The hyperfine ground state of a colour centre with 12 nuclei

A spin 3/2, S₁, has H = Σ A S₁·I (model values, MHz) with 1 × ¹⁴N (I = 1, A = 30), 3 × ¹³C (I = 1/2, A = 20), 3 × ¹³C (I = 1/2, A = 15), 2 × ¹³C (I = 1/2, A = 5), 2 × ¹³C (I = 1/2, A = −6) and 1 × ¹³C (I = 1/2, A = −8). Bound the lowest energy E₀.

Bounds are rounded outwards (lower ones down, upper ones up), term by term in the sums for δ. Errors come from the printed bounds.

E₀ is at least the sum of the minima of H's parts, and for spins a ≤ b a dot product lies between −a(b+1) and ab. Nucleus by nucleus, E₀ ≥ −30×1×(3/2 + 1) − 3×20×(1/2)×(3/2 + 1) − 3×15×(1/2)×(3/2 + 1) − 2×5×(1/2)×(3/2 + 1) − 2×6×(3/2)×(1/2) − 8×(3/2)×(1/2) = −233.75.

Call the groups' total spins S₂ to S₇. A star of bonds has no sign problem, so by Perron–Frobenius the ground state has each at its largest size, K = 1 for S₂, 3×1/2 = 3/2 for S₃, 3×1/2 = 3/2 for S₄, 2×1/2 = 1 for S₅, 2×1/2 = 1 for S₆ and 1/2 for S₇. Lieb–Mattis gives its total spin, S = |1 + 3/2 + 3/2 + 1 − 1 − 1/2 − 3/2| = 2. The collinear state gives E₀ ≤ −(3/2)×(30×1 + 20×3/2 + 15×3/2 + 5×1 + 6×1 + 8×1/2) = −146.25, and group by group E₀ ≥ −30×1×(3/2 + 1) − 20×(3/2)×(3/2 + 1) − 15×(3/2)×(3/2 + 1) − 5×1×(3/2 + 1) − 6×(3/2)×1 − 8×(3/2)×(1/2) = −233.75.

Slice the couplings into nested layers, each with one coupling to a sum of spins S(…):
  10 S₁·S₂ ≥ −10×1×(3/2 + 1) = −25
  5 S₁·S(2,3) ≥ −5×(3/2)×(5/2 + 1) = −26.25
  10 S₁·S(2,3,4) ≥ −10×(3/2)×(4 + 1) = −75
  5 S₁·S(2,3,4,5) ≥ −5×(3/2)×(5 + 1) = −45
  −6 S₁·S₆ ≥ −6×(3/2)×1 = −9
  −8 S₁·S₇ ≥ −8×(3/2)×(1/2) = −6
So E₀ ≥ −186.25.

The negative couplings give at least −15, and the positive ones can be treated better. Split S₁ into 3 spins 1/2, and minimize each alone. For spin 1/2 and A > 0 the ground state has every group up and the central spin down, mixed with single flip-flops. Its energy is −ΣAK/2 − δ, where the secular equation reads δ = Σ A²K/(2ΣAK + 2δ − A). Here 2ΣAK = 175 and A²K = 30²×1 = 900, 20²×3/2 = 600, 15²×3/2 = 337.5, 5²×1 = 25. The right side falls with δ, so upper and lower bounds alternate, starting from half the largest A:
  δ ≤ 15 gives δ ≥ 900/175 + 600/185 + 337.5/190 + 25/200 ≥ 5.14 + 3.24 + 1.77 + 0.12 = 10.27
  δ ≥ 10.27 gives δ ≤ 900/165.54 + 600/175.54 + 337.5/180.54 + 25/190.54 ≤ 5.44 + 3.42 + 1.87 + 0.14 = 10.87
  δ ≤ 10.87 gives δ ≥ 900/166.74 + 600/176.74 + 337.5/181.74 + 25/191.74 ≥ 5.397 + 3.394 + 1.857 + 0.13 = 10.778
  δ ≥ 10.778 gives δ ≤ 900/166.556 + 600/176.556 + 337.5/181.556 + 25/191.556 ≤ 5.404 + 3.399 + 1.859 + 0.131 = 10.793
So E₀ ≥ −15 − 3×(175/4 + 10.793) = −178.629.

From above, couple spins of sizes a and b to c (a ⊗ b → c), step by step. In a coupled state Sᵢ acts as gᵢS(X) (projection theorem), with g = 1 at first. Joining X to Y adds the energy G times the product S(X)·S(Y), where G = Σ A gᵢgⱼ over the bonds between them:
  Align S(2,3,4) to 4: g = 1/4 for spin 1 and 3/8 for spin 3/2.
  Align S(6,7) to 3/2: g = 1/3 for spin 1/2 and 2/3 for spin 1.
  S₁ with S(2,3,4), 3/2 ⊗ 4 → 5/2: product (8.75 − 3.75 − 20)/2 = −7.5, G = 30×(1/4) + 20×(3/8) + 15×(3/8) = 20.625, energy −154.6875; g scales by (3.75 − 7.5)/8.75 = −3/7 and 10/7.
  S(1,2,3,4) with S₅, 5/2 ⊗ 1 → 7/2: product (15.75 − 8.75 − 2)/2 = 2.5, G = 5×(−3/7) = −15/7, energy −75/14; g scales by (8.75 + 2.5)/15.75 = 5/7 and 2/7.
  S(1…5) with S(6,7), 7/2 ⊗ 3/2 → 2: product (6 − 15.75 − 3.75)/2 = −6.75, G = −6×(−15/49)×(2/3) − 8×(−15/49)×(1/3) = 100/49, energy −675/49.
So E₀ ≤ −154.6875 − 75/14 − 675/49 < −173.82, with S = 2.

Diagonalizing 405 states certifies −176.98 ≤ E₀ ≤ −176.97 MHz. Measured from the upper end, and relative to the 30.72 that it gains below the collinear state, the errors are 185% for nuclei, 185% for groups, 30% for layers, 5.4% for δ and 10% for the coupled state. At total Sᶻ = 2, ⟨Sᶻ⟩ ≈ −0.930 for S₁, 0.690 for S₂, 1.128 for S₃, 1.185 for S₄, 0.911 for S₅, −0.656 for S₆ and −0.327 for S₇, which add up to it apart from rounding.